Proving the ground-state spin of a seven-site cluster with 16 bonds as a site energy varies

The seven sites have one orbital each, and the 16 bonds are 1–2–…–7, 1–3, 1–6, 1–7, 2–6, 2–7, 3–6, 3–7, 4–6, 4–7 and 5–7. The Hamiltonian is H = −t Σ hᵢⱼ + U Σ nᵢ↑nᵢ↓, where hᵢⱼ = Σσ (c†ᵢσ cⱼσ + h.c.) hops along a bond. Here t = −1 and U = 8, so energies are in units of |t|.

Let H(λ) be this Hamiltonian with the energy of sites 6 and 7 raised by λ. E(S) is the finite model's lowest energy with five electrons and total spin S. Which spin is lowest at each point of 0 ≤ λ ≤ 1?

Lower bounds are rounded down, intervals where the spin is proved are rounded inwards, and those that contain a crossing outwards. Percentages come from the printed intervals.

Values on a grid prove nothing in between, but each E is a minimum of functions linear in λ, and so is concave. It therefore lies above the chord through any two lower bounds, between their points, and below the straight line ⟨H(λ)⟩ of any one trial state, whose slope is that state's occupation of the shifted sites. The lower bounds below come from verified Cholesky factorizations (the numbers of multiplets are 490 for S = 1/2 and 224 for S = 3/2; 0.3 s in all), and the lines from the lowest state at each point, rounded upwards.

λ | E(1/2) ≥ | line above E(1/2) | E(3/2) ≥ | line above E(3/2) | other spins ≥
0 | −5.9190 | −5.9189 + 1.3482λ | −5.9735 | −5.9734 + 1.5496λ | −5.8552
0.24 | −5.6036 | −5.9107 + 1.2799λ | −5.6047 | −5.9702 + 1.5236λ | −5.4790
0.3 | −5.5274 | −5.906 + 1.2625λ | −5.5135 | −5.9684 + 1.517λ | −5.3856
1 | −4.7158 | −5.7723 + 1.0566λ | −4.4793 | −5.9165 + 1.4373λ | −4.3185

The lines above E(1/2) from λ = 0.3 and 1 meet at λ ≈ 0.64934, at a height of −5.0862. The nearest rival chord, under E(3/2), is at −4.9974 there and clears both ends too, so S = 1/2 on that whole interval. Between λ = 0 and 0.24, the chord under E(1/2) minus the line −5.9734 + 1.5496λ above E(3/2) goes from 0.0544 to −0.002104, which gives S = 3/2 from 0 up to 0.231. Between λ = 0.3 and 0.24, the chord under E(3/2) minus the line −5.906 + 1.2625λ above E(1/2) goes from 0.01375 to −0.0017, which gives S = 1/2 from 0.3 down to 0.247. The points were chosen one at a time, each near the middle of a long stretch that was still open. Using every interval's chords and the lines from its two ends, they decide this much:

point added | proved | share of the range left open
0 and 1 | S = 3/2 on (0, 0.15); S = 1/2 on (0.38, 1) | 23%
0.3 | S = 3/2 on (0, 0.233); S = 1/2 on (0.25, 1) | 1.7%
0.24 | S = 3/2 on (0, 0.2436); S = 1/2 on (0.2449, 1) | 0.13%

The quartet and the doublet cross somewhere in 0.2436 ≤ λ ≤ 0.2449. At λ = 0.24 their lines' slopes are 1.5236 and 1.2799, so raising λ favours the doublet.